Which occupied and virtual blocks of T1 and T2 matter: 8 electrons in 7 orbitals of morpholine

Morpholine (C₄H₉NO, SMILES C1COCCN1, with its heavy atoms numbered from the left). Bond lengths in Å: C4–C5 1.53; C5–N, C1–N 1.45. We keep 8 electrons in 7 localized RHF/6-31G orbitals, and freeze the other 40. Filled in the mean field: 1 = σ(C1–N), 2 = σ(C5–N), 3 = σ(C4–C5), 4 = sp(N). Empty: 5 = σ*(C4–C5), 6 = σ*(C1–N), 7 = σ*(C5–N).

H = Σ h_pq E_pq + ½ Σ (pq|rs)(E_pq E_rs − δ_qr E_ps), where E_pq = a_p†a_q + b_p†b_q, and a and b annihilate up and down electrons. Our bounds are for this finite model, defined by these rounded integrals, with h_pq = h_qp, (pq|rs) = (qp|rs) = (rs|pq) and all others zero. Repulsion integrals under 15 were replaced by their mean field. All energies are in millihartree.
h11 = −3976, h22 = −4253, h33 = −3224, h44 = −3682, h55 = −2313, h66 = −2877, h77 = −3215, h12 = −220, h13 = −22, h14 = −123, h16 = 571, h17 = 95, h23 = −119, h24 = −88, h25 = 52, h26 = 59, h27 = 349, h34 = 97, h35 = 314, h37 = −146, h45 = 55, h46 = 24, h47 = 61, h56 = −26, h57 = 70, h67 = 24
(11|11) = 735, (11|22) = 467, (11|33) = 253, (11|44) = 519, (11|55) = 254, (11|66) = 666, (11|77) = 448, (22|22) = 735, (22|33) = 392, (22|44) = 519, (22|55) = 401, (22|66) = 448, (22|77) = 666, (33|33) = 695, (33|44) = 251, (33|55) = 624, (33|66) = 241, (33|77) = 419, (44|44) = 718, (44|55) = 261, (44|66) = 499, (44|77) = 499, (55|55) = 609, (55|66) = 243, (55|77) = 432, (66|66) = 659, (66|77) = 432, (77|77) = 659
(12|12) = 23, (14|14) = 37, (16|16) = 170, (17|17) = 20, (24|24) = 37, (25|25) = 15, (26|26) = 20, (27|27) = 170, (35|35) = 153, (37|37) = 20, (46|46) = 29, (47|47) = 29, (57|57) = 24, (67|67) = 20
(11|12) = 28, (11|16) = −51, (11|26) = −29, (11|27) = −119, (11|35) = −28, (11|37) = 21, (11|45) = −32, (11|46) = −31, (11|47) = 19, (11|57) = −17, (22|12) = 28, (22|16) = −119, (22|17) = −29, (22|23) = 17, (22|27) = −51, (22|34) = −18, (22|35) = −91, (22|37) = 32, (22|46) = 19, (22|47) = −31, (22|57) = −15, (33|16) = −22, (33|17) = −18, (33|24) = −17, (33|25) = −26, (33|27) = 89, (33|45) = 29, (33|47) = −18, (44|14) = 38, (44|16) = −141, (44|24) = 38, (44|27) = −141, (44|35) = −38, (44|37) = 20, (44|45) = −49, (44|67) = −29, (55|16) = −26, (55|17) = −18, (55|25) = −18, (55|27) = 91, (55|45) = 27, (55|47) = −19, (66|12) = 17, (66|16) = −21, (66|26) = −22, (66|27) = −118, (66|35) = −26, (66|37) = 19, (66|45) = −31, (66|46) = −25, (66|57) = −15, (77|12) = 17, (77|16) = −118, (77|17) = −22, (77|27) = −21, (77|35) = −104, (77|37) = 22, (77|47) = −25
(12|17) = −18, (12|26) = −18, (12|67) = 17, (14|46) = −26, (16|27) = 59, (17|67) = −18, (23|57) = −15, (24|47) = −26, (25|57) = 17, (26|67) = −18, (27|35) = −39, (27|45) = 24, (37|57) = −19

We want the energy E of the lowest singlet to within 0.5, using only some blocks of the three-index conditions. A block takes each factor from one class of the mean field's orbitals: occupied (o), {1,2,3,4}; virtual (v), {5,6,7}. The variational 2-RDM (two-electron reduced density matrix) lower bound, or bootstrap, is a semidefinite program. Its unknowns are the one- and two-body moments (expectation values), and it minimizes ⟨H⟩ under conditions that the true state meets. The moments that it finds, the minimizer, need not be those of any state. They can be taken real, and averaged over spin rotations. We start with the sum rules ⟨N⟩ = 8, ⟨E_pq N⟩ = 8⟨E_pq⟩ and ⟨S²⟩ = 0, and with ⟨O†O⟩ ≥ 0 for every O that removes two electrons (the P condition), adds two (Q) or moves one (G). At each step we try further conditions, shortlist them, and from that list keep the cheapest that meets the target, or else the cheapest that gains at least half as much as the best. A new block can be a matrix of its own, or share one with other blocks, which adds the entries between them. If it joins the last matrix that we kept, we count only the rise in cost.

For orbital 1, say, α1 = a1†a1, β1 = b1†b1, α1′ = 1 − α1, n1 = E11, m1 = 2 − n1, S1 is its spin, and d1 projects on double occupation. A configuration lists the number of electrons in each orbital. The upper bound comes from a truncated configuration-interaction (CI) trial state, here multireference CISD (up to two electrons moved from 2222000 or 0222020), at −18029.08. Its main configurations, with their weights rounded down, are 2222000 97.4%, 0222020 0.71%, 2022002 0.69%, 2202200 0.68%, 1122011 0.20%, 2112101 0.09%. We build several such states with the help of full CI, which is affordable here, and pick one with a small error. Full CI also guides the search, by showing how much is left to gain. Numbers are computed in floating point unless they are called proved. Proved bounds are rounded outwards. Unproved energies and gains can be off by 1 in their last digit, as we round them so that they add up. Working uses the printed numbers, an expectation value given without working uses the unrounded moments, and a 0 may be a small number rounded.

Step 1. P, Q and G give −18031.88, which leaves a gap of 2.80. We show a few of the moments, rounded, in units of 10⁻⁴. We mostly pick ones that differ a lot from the trial state's, or that a test below depends on.
moment | meaning | trial state | minimizer
m3n5 | holes in σ(C4–C5) times electrons in σ*(C4–C5) | 286 | 312
m3n6 | holes in σ(C4–C5) times electrons in σ*(C1–N) | 2 | 68
n6n7 | electrons in σ*(C1–N) times electrons in σ*(C5–N) | 24 | 119
E53² | a pair from σ(C4–C5) to σ*(C4–C5) | −1642 | −1698
E72² | a pair from σ(C5–N) to σ*(C5–N) | −1658 | −1710
E75² | a pair from σ*(C4–C5) to σ*(C5–N) | 24 | 59
E71E26 | electrons from σ(C1–N) to σ*(C5–N) and from σ*(C1–N) to σ(C5–N) | −6 | −25
Against the trial state, the minimizer changes the terms of H that move no electrons by +4.71. Among the others, it saves most on moving a pair from σ(C5–N) to σ*(C5–N) (−0.87), then a pair from σ(C4–C5) to σ*(C4–C5) (−0.86), then two electrons from σ(C5–N) and sp(N) to σ*(C4–C5) and σ*(C5–N) (−0.76).
With K = n5 + n6 + n7 electrons excited, ⟨K(K − 1)⟩/⟨K⟩ would be 1 for double excitations alone. It is 1.02 in the trial state and 1.69 in the minimizer, whose excitations come in larger bunches.

To find the numbered tests, we scan thousands of simple three-index inequalities at the minimizer, and pick a few that it breaks, favouring short ones with a large estimated gain.

Erdahl's T1 condition is ⟨O†O + OO†⟩ ≥ 0 for any sum O of products of three annihilators. The three-body terms cancel.
(1) This tests the amplitude for moving a pair from σ*(C4–C5) to σ*(C5–N) with the T1 operators u = a3a5b5 and v = a3a7b7, writing (u,v) for ⟨u†v + vu†⟩.
(u,u) = ⟨α3α5β5 + α3′α5′β5′⟩ = ⟨½ m3 + d5 − ½ m3n5⟩ = ½(162) + 76 − ½(312) = 1
(v,v) = ⟨α3α7β7 + α3′α7′β7′⟩ = ⟨½ m3 + d7 − ½ m3n7⟩ = ½(162) + 88 − ½(68) = 135
(u,v) = ⟨a7†b7†b5a5⟩ = ⟨½ E75²⟩ = ½(59) = 29.5
For O = 6u − v, (O,O) = 36(1) + 135 − 12(29.5) = −183, which is impossible. The trial state gives 63.

T2 is like T1, but for products of a creator followed by two annihilators.
(2) This tests the amplitude for moving two electrons from σ(C1–N) and σ*(C1–N) to σ(C5–N) and σ*(C5–N) with the T2 operators u = a7†a1a6, v = b6†b2a6 and w = b7†a1b6.
(u,u) = ⟨α1α6α7′ + α1′α6′α7⟩ = ⟨½ n6 − ¼ m1n6 + ¼ m1n7 − ¼ n6n7 + ⅓ S1·S6 − ⅓ S1·S7 − ⅓ S6·S7⟩ = ½(193) − ¼(336) + ¼(79) − ¼(119) + ⅓(−15) − ⅓(7) − ⅓(−7) = −2.5, which is already impossible
(v,v) = ⟨β2α6β6′ + β2′α6′β6⟩ = ⟨½ n6 − d6 − ⅔ S2·S6⟩ = ½(193) − 86 − ⅔(8) ≈ 5.2
(w,w) = ⟨α1β6β7′ + α1′β6′β7⟩ = ⟨½ n6 − ¼ m1n6 + ¼ m1n7 − ¼ n6n7 − ⅓ S1·S6 + ⅓ S1·S7 − ⅓ S6·S7⟩ = ½(193) − ¼(336) + ¼(79) − ¼(119) − ⅓(−15) + ⅓(7) − ⅓(−7) ≈ 12.2
(u,v) = ⟨a7†b2†b6a1⟩ = ⟨⅙ E21E76 + ⅓ E71E26⟩ = ⅙(−26) + ⅓(−25) ≈ −12.7
(u,w) = ⟨a6†b7†b6a7⟩ = ⟨−⅔ S6·S7⟩ = −⅔(−7) ≈ 4.7
(v,w) = 0
For O = 4u + 3v − w, (O,O) = 16(−2.5) + 9(5.2) + 12.2 + 24(−12.7) − 8(4.7) − 6(0) ≈ −323, which is impossible. The trial state gives 105.

A condition's cost is its number of Lagrange multipliers: one for an equation or inequality, and r(r + 1)/2 for each spin block with r rows, which makes 3724 for P, Q and G. Its least eigenvalue is that of its matrix at the current minimizer, in the moments' units, with a row for each distinct product of operators. Its gain is the rise in the bound when we add it and solve again.
condition | cost | least eigenvalue | gain
T1 on ooo | 220 | 9764 | 0.00
T1 on oov | 1347 | −17 | 0.69
T1 on ovv | 744 | −11 | 0.46
T1 on vvv | 37 | 9768 | 0.00
T2 on o†oo | 2380 | −5.4 | 0.04
T2 on o†ov | 5832 | −14 | 0.64
T2 on o†vv | 744 | 9745 | 0.00
T2 on v†oo | 1347 | 9750 | 0.00
T2 on v†ov | 3294 | −19 | 0.49
T2 on v†vv | 423 | 3.6 | 0.00
We keep T1 on ovv, and the gap falls to 2.34.

Step 2. The unit is now 10⁻⁵.
moment | meaning | trial state | minimizer
m2n5 | holes in σ(C5–N) times electrons in σ*(C4–C5) | 167 | 572
m3m4 | holes in σ(C4–C5) times holes in sp(N) | 5 | 422
m3n6 | holes in σ(C4–C5) times electrons in σ*(C1–N) | 24 | 633
n5n6 | electrons in σ*(C4–C5) times electrons in σ*(C1–N) | 24 | 680
E72² | a pair from σ(C5–N) to σ*(C5–N) | −16584 | −17075
⟨K(K − 1)⟩/⟨K⟩ is 1.62, against 1.02 in the trial state.

(3) This tests the amplitude for moving an electron from σ(C5–N) to σ*(C5–N) with the T1 operators u = b2a3a5, v = a3a5b7 and w = a2b3a5.
(u,u) = ⟨β2α3α5 + β2′α3′α5′⟩ = ⟨½ n5 + ¼ m2m3 − ¼ m2n5 − ¼ m3n5 − ⅓ S2·S3 − ⅓ S2·S5 + ⅓ S3·S5⟩ = 0
(v,v) = ⟨α3α5β7 + α3′α5′β7′⟩ = ⟨½ m3 − ¼ m3n5 − ¼ m3n7 + ¼ n5n7 + ⅓ S3·S5 − ⅓ S3·S7 − ⅓ S5·S7⟩ = 16
(w,w) = ⟨α2β3α5 + α2′β3′α5′⟩ = ⟨½ n5 + ¼ m2m3 − ¼ m2n5 − ¼ m3n5 − ⅓ S2·S3 + ⅓ S2·S5 − ⅓ S3·S5⟩ = 61
(u,v) = ⟨−b7†b2α3′ + b7†b2α5⟩ = ⟨−⅓ E72m3 + ⅓ E72n5 + ⅙ E73E32 + ⅙ E52E75⟩ = −18
(u,w) = ⟨−a2†b3†b2a3⟩ = ⟨⅔ S2·S3⟩ = −26
(v,w) = ⟨−a3†b7†b3a2⟩ = ⟨⅙ E72m3 − ⅓ E73E32⟩ = −17
For O = 3u + 2v + w, (O,O) = 9(0) + 4(16) + 61 + 12(−18) + 6(−26) + 4(−17) = −315, which is impossible. The trial state gives 207.

(4) This tests the amplitude for moving two electrons from σ(C5–N) and sp(N) to σ*(C4–C5) and σ*(C5–N) with the T2 operators u = E45a3, v = E43a5 and w = E72a3.
(u,u) = ⟨m3 − ½ m3m4 − ½ m3n5 + ½ m4n5 − 2 S4·S5⟩ = 115
(v,v) = ⟨m3 − ½ m3m4 − ½ m3n5 + ½ m4n5 − 2 S3·S4⟩ = 11
(w,w) = ⟨2 − m2 − m3 − n7 + ½ m2m3 + ½ m2n7 + ½ m3n7 − 2 S2·S7⟩ = 197151
(u,v) = ⟨−½ m3 + ¼ m3m4 + ¼ m3n5 − ¼ m4n5 + S3·S4 − S3·S5 + S4·S5⟩ = 32
(u,w) = ⟨E72E54⟩ = −6197
(v,w) = ⟨−½ E72E54⟩ = 3098
For O = 20u − 15v + w, (O,O) = 400(115) + 225(11) + 197151 − 600(32) + 40(−6197) − 30(3098) = −114394, which is impossible. The trial state gives 65515.

From here on we list a block on its own only if its least eigenvalue is negative, and among the six lowest for single blocks. We try only a few shared matrices: up to five that add a block to the last matrix that we kept and, from step 3, up to two that pair new blocks of the other type, T1 or T2. Where there are more to choose from, we compare their least eigenvalues, and favour low ones. We solve with 12 conditions, and list 7.
condition | cost | least eigenvalue | gain
T1 on oov | 1347 | −65 | 0.37
T2 on o†oo | 2380 | −51 | 0.04
T2 on o†ov | 5832 | −62 | 0.29
T2 on v†ov | 3294 | −59 | 0.21
T1 on ovv and ooo in one matrix | 988 | −109 | 0.55
T1 on ovv and oov in one matrix | 3291 | −88 | 0.74
T1 on ovv and vvv in one matrix | 337 | −5.5 | 0.01
We keep T1 on ovv and ooo in one matrix, and the gap falls to 1.79.

Step 3.
moment | meaning | trial state | minimizer
d5 | σ*(C4–C5) doubly occupied | 698 | 755
m2n5 | holes in σ(C5–N) times electrons in σ*(C4–C5) | 167 | 558
m3n6 | holes in σ(C4–C5) times electrons in σ*(C1–N) | 24 | 783
n5n6 | electrons in σ*(C4–C5) times electrons in σ*(C1–N) | 24 | 824
E53² | a pair from σ(C4–C5) to σ*(C4–C5) | −16416 | −16898
⟨K(K − 1)⟩/⟨K⟩ is 1.58, against 1.02 in the trial state.

(5) This tests the amplitude for moving two electrons from σ(C5–N) and σ*(C4–C5) to sp(N) and σ*(C5–N) with the T1 operators u = a2a3a5 and v = a3a4a7.
(u,u) = ⟨α2α3α5 + α2′α3′α5′⟩ = ⟨½ n5 + ¼ m2m3 − ¼ m2n5 − ¼ m3n5 + ⅓ S2·S3 + ⅓ S2·S5 + ⅓ S3·S5⟩ = ½(1635) + ¼(396) − ¼(558) − ¼(3048) + ⅓(−35) + ⅓(17) + ⅓(−76) ≈ −16.3, which is already impossible
(v,v) = ⟨α3α4α7 + α3′α4′α7′⟩ = ⟨½ n7 + ¼ m3m4 − ¼ m3n7 − ¼ m4n7 + ⅓ S3·S4 + ⅓ S3·S7 + ⅓ S4·S7⟩ = ½(2092) + ¼(280) − ¼(504) − ¼(409) + ⅓(26) + ⅓(10) + ⅓(−5) ≈ 898
(u,v) = ⟨−a4†a7†a5a2⟩ = ⟨−⅙ E42E75 + ⅙ E72E45⟩ = −⅙(−218) + ⅙(430) = 108
For O = 8u − v, (O,O) = 64(−16.3) + 898 − 16(108) ≈ −1873, which is impossible. The trial state gives 658.

(6) This tests the amplitude for moving an electron from σ(C4–C5) to sp(N) with the T2 operators u = b5†a3a5, v = b5†a4a5 and w = b3†a4a5.
(u,u) = ⟨α3α5β5′ + α3′α5′β5⟩ = ⟨½ n5 − d5 + ⅔ S3·S5⟩ = 12
(v,v) = ⟨α4α5β5′ + α4′α5′β5⟩ = ⟨½ n5 − d5 + ⅔ S4·S5⟩ = 35
(w,w) = ⟨β3′α4α5 + β3α4′α5′⟩ = ⟨½ m4 − ¼ m3m4 + ¼ m3n5 − ¼ m4n5 + ⅓ S3·S4 + ⅓ S3·S5 + ⅓ S4·S5⟩ = 733
(u,v) = ⟨a4†a3α5 − a4†a3β5⟩ = ⟨−⅙ E43n5 − ⅓ E53E45⟩ = 47
(u,w) = ⟨−a4†b5†b3a3⟩ = ⟨−½ E43E53⟩ = −70
(v,w) = ⟨b5†b3α4′ − b5†b3α5⟩ = ⟨−½ E53n5 + ⅓ E53m4 − ⅙ E54E43⟩ = 16
For O = 8u − 6v + w, (O,O) = 64(12) + 36(35) + 733 − 96(47) + 16(−70) − 12(16) = −3063, which is impossible. The trial state gives 293.

We solve with 12 conditions, and list 8.
condition | cost | least eigenvalue | gain
T1 on oov | 1347 | −49 | 0.23
T2 on o†oo | 2380 | −48 | 0.03
T2 on o†ov | 5832 | −53 | 0.17
T2 on v†ov | 3294 | −30 | 0.14
T1 on ovv, ooo and oov in one matrix | 4323 | −95 | 0.69
T1 on ovv, ooo and vvv in one matrix | 501 | −7.8 | 0.04
T2 on o†ov and v†oo in one matrix | 12651 | −92 | 0.54
T2 on o†oo and o†ov in one matrix | 15508 | −73 | 0.36
We keep T1 on ovv, ooo and oov in one matrix, and the gap falls to 1.10.

Step 4.
moment | meaning | trial state | minimizer
d5 | σ*(C4–C5) doubly occupied | 698 | 736
m3n6 | holes in σ(C4–C5) times electrons in σ*(C1–N) | 24 | 544
n5n6 | electrons in σ*(C4–C5) times electrons in σ*(C1–N) | 24 | 511
E53² | a pair from σ(C4–C5) to σ*(C4–C5) | −16416 | −16880
E43n5 | an electron from σ(C4–C5) to sp(N), times electrons in σ*(C4–C5) | −74 | −95
Against the trial state, the minimizer changes the terms of H that move no electrons by +2.89. Among the others, it saves most on moving a pair from σ(C4–C5) to σ*(C4–C5) (−0.71), then a pair from σ(C5–N) to σ*(C5–N) (−0.65), then two electrons from σ(C1–N) and σ(C5–N) to σ*(C1–N) and σ*(C5–N) (−0.60).
⟨K(K − 1)⟩/⟨K⟩ is 1.37, against 1.02 in the trial state.

(7) This tests the amplitude for moving an electron from σ(C4–C5) to sp(N) with the T2 operators u = b5†a3a5, v = b5†a4a5 and w = b7†a5a7.
(u,u) = ⟨α3α5β5′ + α3′α5′β5⟩ = ⟨½ n5 − d5 + ⅔ S3·S5⟩ = 31
(v,v) = ⟨α4α5β5′ + α4′α5′β5⟩ = ⟨½ n5 − d5 + ⅔ S4·S5⟩ = 49
(w,w) = ⟨α5α7β7′ + α5′α7′β7⟩ = ⟨½ n7 − d7 + ⅔ S5·S7⟩ = 181
(u,v) = ⟨a4†a3α5 − a4†a3β5⟩ = ⟨−⅙ E43n5 − ⅓ E53E45⟩ = 41
(u,w) = ⟨a7†b5†b7a3⟩ = ⟨⅙ E53n7 + ⅓ E73E57⟩ = 11
(v,w) = ⟨a7†b5†b7a4⟩ = ⟨⅙ E54n7 + ⅓ E74E57⟩ = −2
For O = 14u − 11v − w, (O,O) = 196(31) + 121(49) + 181 − 308(41) − 28(11) + 22(−2) = −794, which is impossible. The trial state gives 1337.

We solve with 10 conditions, and list 5.
condition | cost | least eigenvalue | gain
T2 on o†ov | 5832 | −8.8 | 0.02
T2 on v†ov | 3294 | −7.1 | 0.01
T1 on ovv, ooo, oov and vvv in one matrix | 903 | −7.9 | 0.04
T2 on o†ov and v†oo in one matrix | 12651 | −35 | 0.17
T2 on o†vv and v†ov in one matrix | 7062 | −29 | 0.05
The last addition has cut the gain of T2 on o†ov from 0.17 to 0.02. We keep T2 on o†ov and v†oo in one matrix, and the gap falls to 0.93.

Step 5.
moment | meaning | trial state | minimizer
d6 | σ*(C1–N) doubly occupied | 777 | 799
m3n6 | holes in σ(C4–C5) times electrons in σ*(C1–N) | 24 | 314
n5n6 | electrons in σ*(C4–C5) times electrons in σ*(C1–N) | 24 | 297
S1·S6 | spin correlation of σ(C1–N) and σ*(C1–N) | −152 | −166
E53² | a pair from σ(C4–C5) to σ*(C4–C5) | −16416 | −16853

(8) This tests the amplitude for moving an electron from σ(C5–N) to σ*(C1–N) with the T2 operators u = b6†a1a6, v = b2†a1a6 and w = b7†a2a6.
(u,u) = ⟨α1α6β6′ + α1′α6′β6⟩ = ⟨½ n6 − d6 + ⅔ S1·S6⟩ = 2
(v,v) = ⟨α1β2′α6 + α1′β2α6′⟩ = ⟨½ m1 − ¼ m1m2 − ¼ m1n6 + ¼ m2n6 + ⅓ S1·S2 + ⅓ S1·S6 + ⅓ S2·S6⟩ = 17
(w,w) = ⟨α2α6β7′ + α2′α6′β7⟩ = ⟨½ n6 − ¼ m2n6 + ¼ m2n7 − ¼ n6n7 + ⅓ S2·S6 + ⅓ S2·S7 + ⅓ S6·S7⟩ = 1503
(u,v) = ⟨b6†b2α1′ − b6†b2α6⟩ = ⟨−½ E62n6 + ⅓ E62m1 − ⅙ E61E12⟩ = −7
(u,w) = ⟨−a1†b7†b6a2⟩ = ⟨−⅓ E12E76 − ⅙ E72E16⟩ = 48
(v,w) = ⟨−a1†b7†b2a2⟩ = ⟨−½ E12E72⟩ = 26
For O = 20u + 8v − w, (O,O) = 400(2) + 64(17) + 1503 + 320(−7) − 40(48) − 16(26) = −1185, which is impossible. The trial state gives 1229.

We solve with 9 conditions, and list 5.
condition | cost | least eigenvalue | gain
T2 on v†ov | 3294 | −0.75 | 0.00
T2 on o†ov, v†oo and o†oo in one matrix | 13180 | −14 | 0.08
T2 on o†ov, v†oo and o†vv in one matrix | 6720 | −7.3 | 0.06
T2 on o†ov, v†oo and v†ov in one matrix | 16038 | −7.4 | 0.08
T2 on o†ov, v†oo and v†vv in one matrix | 4905 | −24 | 0.09
We keep T2 on o†ov, v†oo and v†vv in one matrix, and the gap falls to 0.84.

Step 6. The unit is now 10⁻⁴.
moment | meaning | trial state | minimizer
m2 | holes in σ(C5–N) | 180 | 189
n5 | electrons in σ*(C4–C5) | 155 | 164
n7 | electrons in σ*(C5–N) | 188 | 199
E53² | a pair from σ(C4–C5) to σ*(C4–C5) | −1642 | −1685
E72² | a pair from σ(C5–N) to σ*(C5–N) | −1658 | −1690

We solve with 7 conditions, and list 3.
condition | cost | least eigenvalue | gain
T2 on o†ov, v†oo, v†vv and o†oo in one matrix | 15124 | −0.78 | 0.13
T2 on o†ov, v†oo, v†vv and o†vv in one matrix | 7800 | −0.49 | 0.05
T2 on o†ov, v†oo, v†vv and v†ov in one matrix | 18306 | −1.7 | 0.15
We keep T2 on o†ov, v†oo, v†vv and o†oo in one matrix, and the gap falls to 0.71.

Step 7.
moment | meaning | trial state | minimizer
m3 | holes in σ(C4–C5) | 150 | 157
n5 | electrons in σ*(C4–C5) | 155 | 163
n7 | electrons in σ*(C5–N) | 188 | 197
E53² | a pair from σ(C4–C5) to σ*(C4–C5) | −1642 | −1683
E72² | a pair from σ(C5–N) to σ*(C5–N) | −1658 | −1687
Against the trial state, the minimizer changes the terms of H that move no electrons by +2.05. Among the others, it saves most on moving a pair from σ(C4–C5) to σ*(C4–C5) (−0.64), then a pair from σ(C5–N) to σ*(C5–N) (−0.49), then two electrons from σ(C1–N) and σ(C5–N) to σ*(C1–N) and σ*(C5–N) (−0.36).

We solve with 5 conditions, and list 2.
condition | cost | least eigenvalue | gain
T2 on o†ov, v†oo, v†vv, o†oo and o†vv in one matrix | 10392 | −0.23 | 0.02
T2 on o†ov, v†oo, v†vv, o†oo and v†ov in one matrix | 23778 | −1.6 | 0.21
We keep T2 on o†ov, v†oo, v†vv, o†oo and v†ov in one matrix, and the gap falls to 0.50.

T2′ extends T2 by letting each of its two squares add its own single annihilators, on any of the same orbitals, to O.
These seven additions cost 62513, and meet the target, to these digits. Leaving out each matrix in turn would lose 0.00 and 0.60. For comparison, P, Q and G would leave 1.06 with all of T1 at a cost of 6958, or 0.44 with all of T2′ at a cost of 74781.

For the conditions that we kept, the Lagrange multipliers write H as a constant plus terms with nonnegative expectation values (a sum-of-squares certificate, too long to print). Rounding them and the trial state, checking in exact arithmetic and rounding the result outwards proves −18029.58 ≤ E ≤ −18029.08.
Evaluating the certificate in the trial state shows where the remaining gap is, rounded so as to add up: 0.01 in P, 0.02 in Q, 0.04 in G, 0.01 in T1 on ovv, ooo and oov in one matrix and 0.42 in T2 on o†ov, v†oo, v†vv, o†oo and v†ov in one matrix. Full CI gives −18029.47, so 0.39 of the gap is the trial state's own error.